Ising model on the rectangular lattice, with J₁, J₂, J₅, J₆ and h

The infinite rectangular lattice consists of the integer points (x, y), with metric R² = x² + 2y². Each site has a spin σ = ±1, and H = Σ J σᵢσⱼ − Σ h σᵢ, counting each pair once, with couplings labelled by symmetry class.

class | R² | example | pairs per site
1 | 1 | (0,0) to (1,0) | 1
2 | 2 | (0,0) to (0,1) | 1
5 | 6 | (0,0) to (2,1) | 2
6 | 8 | (0,0) to (0,2) | 1

Bound the ground-state energy per site, E₀, for (J₁, J₂, J₅, J₆, h) = (3, 1, 1, 1, 10), (3, 2, −1, 1, 1), (6, 3, −1, 1, 11), (4, −1, 1, −1, 9), (3, 3, −2, −3, 5), (4, 1, −1, −1, 9), (3, −1, 1, 1, 7), (3, −1, 1, 1, 8) and (4, −4, 3, −2, 1).

With spatial averages M = ⟨σ⟩ and C = ⟨σᵢσⱼ⟩, the energy per site is E = J₁C₁ + J₂C₂ + 2J₅C₅ + J₆C₆ − hM. An inequality that holds in every state of a small cluster can be averaged over all the cluster's symmetry images. That makes it a linear constraint on these moments in any configuration, periodic or not. Below, a, b, c, … are the values on a cluster's sites, in order, and brackets give the classes of their pairs. Each step adds a constraint that the last optimum violates, and minimizes E again. The steps were picked from a wider search, with the final certificate known.

For (3, 1, 1, 1, 10), E = −10M + 3C₁ + C₂ + 2C₅ + C₆. Term by term, E ≥ −17 at the moments (M, C₁, C₂, C₅, C₆) = (1, −1, −1, −1, −1).
On the pair a (0,0), b (1,0) [in class 1], L₁ = ⟨(1−a)(1−b)⟩ = 1 − 2M + C₁ ≥ 0. It was −2 at the last optimum; now linear programming gives E ≥ −11 at (1, 1, −1, −1, −1).
On (0,0), (2,1) [in class 5], L₂ = ⟨(1−a)(1−b)⟩ = 1 − 2M + C₅ ≥ 0. It was −2; now E ≥ −7 at (1, 1, −1, 1, −1).
On (0,0), (0,2) [in class 6], L₃ = ⟨(1−a)(1−b)⟩ = 1 − 2M + C₆ ≥ 0. It was −2, but (0, −1, −1, −1, −1) still reaches −7.
On the triangle a (0,0), b (2,1), c (0,2) [ab, bc in class 5; ac in 6], ⟨(a+b+c)²⟩ = 3 + 4C₅ + 2C₆ ≥ 1, as the sum is odd, so L₄ = 1 + 2C₅ + C₆ ≥ 0. It was −2; now E ≥ −19/3 at (1/3, −1/3, −1, −1/3, −1/3).
On (0,0), (0,1) [in class 2], L₅ = ⟨(1−a)(1−b)⟩ = 1 − 2M + C₂ ≥ 0. It was −2/3; now E ≥ −17/3 at (1/3, −1/3, −1/3, −1/3, −1/3).
The certificate is E + 17/3 = 3L₁ + (2/3)L₂ + (1/3)L₃ + (2/3)L₄ + L₅, in which no term is negative. From above, a search of periodic cells suggests σ = −1 only where 3x + 2y ≡ 0, 1 mod 6 (6-site cell). Per cell 4 of 6, 4 of 6, 8 of 12 and 4 of 6 pairs are antiparallel, which matches the optimum, so E₀ = −17/3.
Relative to the ordering energy (a uniformly random configuration’s energy minus this one’s), 17/3, the gap went 200%, 94%, 24%, 24%, 12%, 0, and dropping one constraint reopens it to 59% (L₁), 24% (L₂), 5.9% (L₃), 24% (L₄) or 12% (L₅). For general couplings the multipliers are J₁ on L₁, (2J₅ + h − 2J₁ − 2J₂ − 2J₆)/3 on L₂, (4J₆ + h − 2J₁ − 2J₂ − 4J₅)/6 on L₃, (2J₁ + 2J₂ + 4J₅ + 2J₆ − h)/6 on L₄ and J₂ on L₅. Varying h alone, the proof holds for 8 ≤ h ≤ 14. Below 8 the structure is beaten by σ = −1 only where x + y ≡ 0 mod 2 (2-site cell), with moments (0, −1, −1, −1, 1). Above 14 it is beaten by σ = +1 everywhere, with moments (1, 1, 1, 1, 1).

For (3, 2, −1, 1, 1), E = −M + 3C₁ + 2C₂ − 2C₅ + C₆. With L₁ to L₅, E ≥ −8 at (0, −1, −1, 1, −1).
On the sites of L₄, (a−b+c)² ≥ 1 gives L₆ = 1 − 2C₅ + C₆ ≥ 0. It was −2; now E ≥ −6 at (0, −1, −1, 1, 1).
On the parallelogram a (1,1), b (−1,0), c (0,0), d (0,1) [bc, da in 1; cd in 2; ab in 5], one of a = b, b ≠ c, c ≠ d, d ≠ a must fail. Their failure rates obey (1 − C₅)/2 + 2(1 + C₁)/2 + (1 + C₂)/2 ≥ 1, or L₇ = 2 + 2C₁ + C₂ − C₅ ≥ 0. It was −2; now E ≥ −9/2 at (0, −1/2, −1, 0, −1).
On (0,0), (0,1), (0,2) [ab, bc in 2; ac in 6], (a+b+c)² ≥ 1 gives L₈ = 1 + 2C₂ + C₆ ≥ 0. It was −2; now E ≥ −4 at (0, −1, 0, 0, −1).
The certificate is E + 4 = (1/2)L₁ + (3/8)L₆ + (5/4)L₇ + (3/8)L₈ + (1/4)(1 + C₆). Take σ = −1 only where 2x + y ≡ 0, 1 mod 4 (4-site cell). Per cell 4 of 4, 2 of 4, 4 of 8 and 4 of 4 pairs are antiparallel, which matches the optimum, so E₀ = −4.
Relative to the ordering energy, 4, the gap went 100%, 50%, 13%, 0, and dropping one constraint reopens it to 13% (L₆), 50% (L₇) or 13% (L₈). Dropping just L₁ costs nothing. As C₁ = −1 − (1/4)L₆ + (1/2)L₇ − (1/4)L₈ + (1/2)(1 + C₆), and C₁ ≥ −1 always, any configuration within ε of E₀ has −1 ≤ C₁ ≤ −1 + 2ε.

For (6, 3, −1, 1, 11), E = −11M + 6C₁ + 3C₂ − 2C₅ + C₆. With L₁ to L₈, E ≥ −33/4 at (1/4, −1/2, −1/2, 1/2, 0).
On a (0,0), b (1,0), c (2,0), d (0,1), e (1,1), add these lines, whose means follow the arrows:
  −(a + b + d + e) → −4M
  2de + ab + bc → 4C₁
  ad + be → 2C₂
  −2cd → −2C₅
  ae − ce → 0, in a further class 3, with R² = 3
Over 2⁵ states the least sum is −4, so L₉ = 2 − 2M + 2C₁ + C₂ − C₅ ≥ 0. It was −1/2; now E ≥ −23/3 at (1/3, −1/3, −1/3, 1/3, −1/3).
The certificate is E + 23/3 = (11/3)L₁ + (2/3)L₅ + (5/12)L₆ + (7/12)L₈ + (7/6)L₉. Take σ = −1 only where x − y ≡ 0 mod 3 (3-site cell). Per cell 2 of 3, 2 of 3, 2 of 6 and 2 of 3 pairs are antiparallel, which matches the optimum, so E₀ = −23/3.
Relative to the ordering energy, 23/3, the gap went 7.6%, 0, and dropping one constraint reopens it to 17% (L₁), 17% (L₅), 1.7% (L₈) or 7.6% (L₉). Dropping just L₆ costs nothing. The simpler choice of σ = −1 only where x + y ≡ 0 mod 2 (2-site cell) has moments (0, −1, −1, −1, 1), so the certificate's nonzero term is L₆ = 4, and it lies (5/12)·4 = 5/3 above the lower bound.

For (4, −1, 1, −1, 9), E = −9M + 4C₁ − C₂ + 2C₅ − C₆. With L₁ to L₉, E ≥ −8 at (0, −1, 1, −1, 1).
On the parallelogram a (0,1), b (0,0), c (−1,0), d (1,1) [bc, da in 1; ab in 2; cd in 5], one of a = b, b ≠ c, c ≠ d, d ≠ a must fail. Their failure rates obey (1 − C₂)/2 + 2(1 + C₁)/2 + (1 + C₅)/2 ≥ 1, or L₁₀ = 2 + 2C₁ − C₂ + C₅ ≥ 0. It was −2; now E ≥ −7 at (1/3, −1/3, 1, −1/3, 1).
The certificate is E + 7 = 3L₁ + (3/2)L₂ + (1/2)L₁₀ + (1/2)(1 − C₂) + (1 − C₆). Take σ = −1 only where x ≡ 0 mod 3 (3-site cell). Per cell 2 of 3, 0 of 3, 4 of 6 and 0 of 3 pairs are antiparallel, which matches the optimum, so E₀ = −7.
Relative to the ordering energy, 7, the gap went 14%, 0, and dropping one constraint reopens it to 43% (L₁), 29% (L₂) or 14% (L₁₀). For general couplings the multipliers are (J₁ − 4J₅ + h)/3 on L₁, (8J₅ + h − 2J₁)/6 on L₂, (2J₁ + 4J₅ − h)/6 on L₁₀, (h − 2J₁ − 6J₂ − 4J₅)/6 on (1 − C₂) and −J₆ on (1 − C₆). Varying h alone, the proof holds for 6 ≤ h ≤ 12. Below 6 the structure is beaten by σ = −1 only where x + y ≡ 0 mod 2 (2-site cell), with moments (0, −1, −1, −1, 1). Above 12 it is beaten by σ = +1 everywhere, with moments (1, 1, 1, 1, 1).

For (3, 3, −2, −3, 5), E = −5M + 3C₁ + 3C₂ − 4C₅ − 3C₆. With L₁ to L₁₀, E ≥ −10 at (0, 0, −1, 1, 1).
The certificate is E + 10 = (3/2)L₅ + (1/2)L₇ + L₉ + (5/2)(1 − C₅) + 3(1 − C₆). Take σ = −1 only where x + 2y ≡ 0, 1 mod 4 (4-site cell). Per cell 2 of 4, 4 of 4, 0 of 8 and 0 of 4 pairs are antiparallel, which matches the optimum, so E₀ = −10.
Relative to the ordering energy, 10, dropping one constraint reopens the gap to 20% (L₅) or 6.7% (L₉). Dropping just L₇ costs nothing. The simpler choice of σ = −1 only where x ≡ 0 mod 2 (2-site cell) has moments (0, −1, 1, 1, 1), so the certificate's nonzero term is L₅ = 2, and it lies (3/2)·2 = 3 above the lower bound.

For (4, 1, −1, −1, 9), E = −9M + 4C₁ + C₂ − 2C₅ − C₆. With L₁ to L₁₀, E ≥ −15/2 at (1/2, 0, 0, 1, 1).
The certificate is E + 15/2 = (7/2)L₁ + (3/4)L₅ + (1/4)L₉ + (7/4)(1 − C₅) + (1 − C₆). Take σ = −1 only where x + 2y ≡ 0 mod 4 (4-site cell). Per cell 2 of 4, 2 of 4, 0 of 8 and 0 of 4 pairs are antiparallel, which matches the optimum, so E₀ = −15/2.
Relative to the ordering energy, 15/2, dropping one constraint reopens the gap to 47% (L₁), 20% (L₅) or 2.2% (L₉). As C₁ = −(1/2)L₅ + (1/2)L₉ − (1/2)(1 − C₅), any configuration within ε of E₀ has −(2/3)ε ≤ C₁ ≤ 2ε.

For (3, −1, 1, 1, 7), E = −7M + 3C₁ − C₂ + 2C₅ + C₆. With L₁ to L₁₀, E ≥ −16/3 at (1/3, −1/3, 1, −1/3, −1/3).
On the sites of L₈, (a−b+c)² ≥ 1 gives L₁₁ = 1 − 2C₂ + C₆ ≥ 0. It was −4/3; now E ≥ −19/4 at (1/4, −1/2, 1/2, −1/2, 0).
On a (0,−1), b (0,0), c (1,0), d (2,0), e (0,1), add:
  b − (a + d + e) → −2M
  bc + cd → 2C₁
  −(ab + be) → −2C₂
  ad + de → 2C₅
  ae → C₆
Over 2⁵ states the least sum is −3, so L₁₂ = 3 − 2M + 2C₁ − 2C₂ + 2C₅ + C₆ ≥ 0. It was −1/2; now E ≥ −14/3 at (1/3, −1/3, 1/3, −1/3, −1/3).
On a (0,−1), b (−2,0), c (−1,0), d (0,0), e (1,0), f (2,0), g (0,1), add:
  2d − 2(c + e) − 3(b + f) − 4(a + g) → −16M
  2(bc + cd + de + ef) → 8C₁
  −4(ad + dg) → −8C₂
  3(ab + af + bg + fg) → 12C₅
  6ag → 6C₆
  2ce − (bd + df) → 0, in a further class 4, with R² = 4
Over 2⁷ states the least sum is −14, so L₁₃ = 7 − 8M + 4C₁ − 4C₂ + 6C₅ + 3C₆ ≥ 0. It was −4/3; now E ≥ −13/3 at (1/3, −1/3, 0, −1/3, −1/3).
The certificate is E + 13/3 = 2L₁ + (1/3)L₂ + (1/6)L₃ + (1/12)L₄ + (1/4)L₁₃. Take σ = −1 only where 3x + 2y ≡ 0, 1, 2, 7 mod 12 (12-site cell). Per cell 8 of 12, 6 of 12, 16 of 24 and 8 of 12 pairs are antiparallel, which matches the optimum, so E₀ = −13/3.
Relative to the ordering energy, 13/3, the gap went 23%, 9.6%, 7.7%, 0, and dropping one constraint reopens it to 38% (L₁), 7.7% (L₂), 3.8% (L₃), 0.70% (L₄) or 7.7% (L₁₃). For general couplings the multipliers are J₁ + J₂ on L₁, (2J₅ + h − 2J₁ − 2J₆)/3 on L₂, (4J₆ + h − 2J₁ − 4J₅)/6 on L₃, (4J₁ + 9J₂ + 8J₅ + 4J₆ − 2h)/12 on L₄ and −J₂/4 on L₁₃. Varying h alone, the proof holds for 6 ≤ h ≤ 15/2. Below 6 the structure is beaten by σ = −1 only where 2x + y ≡ 0, 1 mod 4 (4-site cell), with moments (0, −1, 0, 0, −1). Above 15/2 it is beaten by σ = −1 only where 2x − y ≡ 0, 1 mod 7 (7-site cell), with moments (3/7, −1/7, 3/7, −1/7, −1/7).

For (3, −1, 1, 1, 8), E = −8M + 3C₁ − C₂ + 2C₅ + C₆. With L₁ to L₁₃, E ≥ −33/7 at (3/7, −1/7, 3/7, −1/7, −1/7).
The certificate is E + 33/7 = (15/7)L₁ + (5/7)L₂ + (2/7)L₃ + (1/14)L₁₁ + (3/14)L₁₃. Take σ = −1 only where 2x − y ≡ 0, 1 mod 7 (7-site cell). Per cell 4 of 7, 2 of 7, 8 of 14 and 4 of 7 pairs are antiparallel, which matches the optimum, so E₀ = −33/7.
Relative to the ordering energy, 33/7, dropping one constraint reopens the gap to 41% (L₁), 20% (L₂), 6.1% (L₃), 1.3% (L₁₁) or 6.1% (L₁₃). As M = 3/7 − (2/7)L₁ − (3/7)L₂ − (1/14)L₃ − (1/7)L₁₁ + (1/14)L₁₃, any configuration within ε of E₀ has 3/7 − 2ε ≤ M ≤ 3/7 + (1/3)ε.

For (4, −4, 3, −2, 1), E = −M + 4C₁ − 4C₂ + 6C₅ − 2C₆. With L₁ to L₁₃, E ≥ −12 at (0, 0, 1, −1, 1).
The certificate is E + 12 = (1/2)L₂ + 2L₁₀ + 2(1 − C₂) + (7/2)(1 + C₅) + 2(1 − C₆). Take σ = −1 only where x ≡ 0, 1 mod 4 (4-site cell). Per cell 2 of 4, 0 of 4, 8 of 8 and 0 of 4 pairs are antiparallel, which matches the optimum, so E₀ = −12.
Relative to the ordering energy, 12, dropping one constraint reopens the gap to 25% (L₁₀). Dropping just L₂ costs nothing. The simpler choice of σ = −1 only where x ≡ 0 mod 3 (3-site cell) has moments (1/3, −1/3, 1, −1/3, 1), so the certificate's nonzero term is 1 + C₅ = 2/3, and it lies (7/2)·(2/3) = 7/3 above the lower bound.

The searches whose results were kept took 0.8 s.